Stability against breakup of a negative biexciton with hole masses 1.5 and 1 and electron masses 10, 3 and 1.5 in a plane

Five point charges move in a continuous plane, with H = Σ pᵢ²/2mᵢ + Σᵢ<ⱼ qᵢqⱼ/rᵢⱼ and ħ = 1. Particles 1 to 5 have charges −1, −1, +1, −1, +1 and masses 10, 3, 1.5, 1.5, 1. E is the bottom of the spectrum, at zero total momentum. Labels such as 13 name groups of particles. Is there a bound state, and by how much?

All bounds are rounded outwards (lower ones down, upper ones up). Percentages come from the printed numbers and, except the first trial function's, are rounded down.

By the HVZ theorem the continuum starts at the lowest breakup into two fragments. A trial energy proves binding only against lower bounds on those. A fragment with no attraction counts as 0, and a pair with attraction −g/r and ν = 1/mᵢ + 1/mⱼ has −2g²/ν. Triples are bounded below by a verified local energy (Barta) or by their pairs, and quadruples by a splitting into triples. Upper bounds come from Gaussians or from their own breakups. Rounded outwards:
13: g = 1, ν = 23/30, energy [−2.6087, −2.6086]
15: g = 1, ν = 1.1, energy [−1.8182, −1.8181]
23: g = 1, ν = 1, energy −2
25: g = 1, ν = 4/3, energy −1.5
34: g = 1, ν = 4/3, energy −1.5
45: g = 1, ν = 5/3, energy −1.2
123: [−2.7634, −2.7412], at least 5.0% below its pair 13
125: [−1.9932, −1.9757], at least 8.6% below its pair 15
134: [−2.6326, −2.6225], at least 0.52% below its pair 13
135: [−2.6498, −2.6369], at least 1.0% below its pair 13
145: [−1.8662, −1.8562], at least 2.0% below its pair 15
234: [−2.0692, −2.0546], at least 2.7% below its pair 23
235: [−2.0496, −2.0384], at least 1.9% below its pair 23
245: [−1.5887, −1.5735], at least 4.9% below its pair 25
345: [−1.5616, −1.5511], at least 3.4% below its pair 34
1234: [−3.1297, −2.7412]
1235: [−5.4342, −4.4631]
1245: [−2.3503, −1.9757]
1345: [−4.8174, −4.0028]
2345: [−4.0816, −3.4207]

The breakups are:
fragments | their charges | energy
1235 + 4 | 0, −1 | [−5.4342, −4.4631]
245 + 13 | −1, 0 | [−4.1974, −4.1821]
134 + 25 | −1, 0 | [−4.1326, −4.1225]
1345 + 2 | 0, −1 | [−4.8174, −4.0028]
123 + 45 | −1, 0 | [−3.9634, −3.9412]
234 + 15 | −1, 0 | [−3.8874, −3.8727]
145 + 23 | −1, 0 | [−3.8662, −3.8562]
125 + 34 | −1, 0 | [−3.4932, −3.4757]
2345 + 1 | 0, −1 | [−4.0816, −3.4207]
1234 + 5 | −2, +1 | [−3.1297, −2.7412]
135 + 24 | +1, −2 | [−2.6498, −2.6369]
235 + 14 | +1, −2 | [−2.0496, −2.0384]
1245 + 3 | −2, +1 | [−2.3503, −1.9757]
345 + 12 | +1, −2 | [−1.5616, −1.5511]
124 + 35 | −3, +2 | 0
The threshold is in [−5.4342, −4.4631].

A first trial function is exp(−Σ aᵢⱼrᵢⱼ²), with a₁₃ = 2.7, a₁₅ = 0.0087, a₂₃ = 0.011, a₂₅ = 0.88, a₃₄ = 0.0060, a₄₅ = 0.0038 and the rest zero. Its kinetic energy is Σaν ≈ (2.7 × 23/30 + 0.0087 × 1.1 + 0.011 × 1 + 0.88 × 4/3 + 0.0060 × 4/3 + 0.0038 × 5/3) ≈ 3.28. Each ⟨1/r⟩ is √(2π/Ω), where Ω is the pair's resistance in a network of conductances aᵢⱼ: Ω₁₂ = 45.82, Ω₁₃ = 0.3697, Ω₁₄ = 109.2, Ω₁₅ = 45.82, Ω₂₃ = 45.74, Ω₂₄ = 119.6, Ω₂₅ = 1.129, Ω₃₄ = 108.9, Ω₃₅ = 45.74, Ω₄₅ = 119.2. The potential energy is 0.3703 − 4.123 + 0.2399 − 0.3703 − 0.3706 + 0.2292 − 2.359 − 0.2402 + 0.3706 − 0.2296 ≈ −6.48. The total, about −3.20, is 41% short of −5.4342.

Sums of such Gaussians, with every aᵢⱼ locally optimized as a random search adds terms, under a growing cap on their widths, give in ball arithmetic the upper bounds U. Margins are relative, and rounded down.
Gaussians | U | margin below −5.4342 | below −4.4631 (no proof) | seconds
1 | −3.21 | −41.0% | −28.1% | 0.06
4 | −3.97 | −27.0% | −11.1% | 0.3
12 | −4.31 | −20.7% | −3.44% | 0.9
35 | −4.5056 | −17.1% | 0.952% | 1.8
100 | −4.5975 | −15.4% | 3.01% | 4.7
300 | −4.6194 | −15.0% | 3.50% | 23

The best U is 0.16 below the fragments' own upper bound, but two upper bounds prove nothing. Binding stays unproved until 1235 + 4 and 1345 + 2 can be shown to lie above −4.6194. A separate splitting of H into triples gives E ≥ −6.843, so the binding energy is at most 2.38.

In the last trial state (⟨1/r⟩ is rounded so as to raise the energy, and ⟨r⟩ is uncertified):
pairs | qᵢqⱼ | ⟨1/r⟩ | ⟨r⟩ | ⟨r⟩ of the pair alone
12 | +1 | 1.6826 | 0.850 | –
13 | −1 | 4.1224 | 0.519 | 0.383
14 | +1 | 1.1039 | 1.42 | –
15 | −1 | 2.5864 | 0.780 | 0.550
23 | −1 | 2.6448 | 0.775 | 0.500
24 | +1 | 0.96096 | 1.57 | –
25 | −1 | 2.4004 | 0.824 | 0.667
34 | −1 | 1.4289 | 1.39 | 0.667
35 | +1 | 1.6961 | 0.935 | –
45 | −1 | 1.4992 | 1.37 | 0.833